The saturation field of a spin-½ Heisenberg strip with three sites, one triangle and one pentagon per cell

Each cell n ∈ ℤ has spins aₙ, bₙ and cₙ of length ½ (ħ = 1), and

H = H₀ − h Sᶻ_total, with H₀ = Σₙ [aₙ·bₙ + aₙ·aₙ₊₁ + aₙ·bₙ₊₁ + bₙ·cₙ + cₙ·aₙ₊₂].

Bracket h_sat, the least h at which the polarized state is a ground state.

Upper bounds are rounded up.

The polarized state has ⟨H₀⟩ = 1.25 per cell. A magnon (one spin lowered by a step) of momentum k costs an eigenvalue of h + T, where the Hermitian matrix T has

T_aa = −2.5 + cos k, T_bb = −1.5, T_cc = −1, T_ab = 0.5 (1 + e^(ik)), T_ac = 0.5 e^(−2ik), T_bc = 0.5.

With u = cos k, det(h + T) = h³ + uh² − 5h² − 3uh + 6.75h + u³ + 0.5u² + u − 2.5. This is h(h − 1.5)(h − 2.5) at k = 0 and h³ − 6h² + 9.75h − 4 at k = π. Over all k, the largest root in h occurs at k = π. Below it a magnon lowers the energy, so h_sat ≥ h₁ ≈ 3.600736.

For each spin let ν = ½ − Sᶻ and β = S⁺. Then, summing the quadratic form over sites, H = const + β†(h + T)β + V, with

V = Σₙ [ν(aₙ)ν(bₙ) + ν(aₙ)ν(aₙ₊₁) + ν(aₙ)ν(bₙ₊₁) + ν(bₙ)ν(cₙ) + ν(cₙ)ν(aₙ₊₂)].

Every part is nonnegative at h₁, so h_sat = h₁ exactly.

For comparison, H is the sum of the translates of

K = (1/2) (a₂·b₂ + a₃·b₃) + a₂·a₃ + a₂·b₃ + b₂·c₂ + c₁·a₃ − h[(1/2) (aᶻ₂ + aᶻ₃ + bᶻ₂ + bᶻ₃ + cᶻ₁ + cᶻ₂)],

whose polarized state lies below all its states with 1, 2, 3 and 4 magnons beyond h ≈ 3.799, 2.955, 2.375 and 1.477 respectively (no larger number needs more than the highest of these), so h_sat ≤ 3.799. Adding to K the best terms that cancel between translates gives 3.60074.

With coupling g on cₙ·aₙ₊₂, the cluster a₁…b₃ confirms each h₁ as h_sat to 0.00001:

g | h₁ | reached at
−1 | 2.6051 | k = π
0.25 | 3.1316 | k = π
0.5 | 3.2762 | k = π
1.5 | 3.9652 | k = π
2 | 4.3606 | k = π
3 | 5.2148 | k = π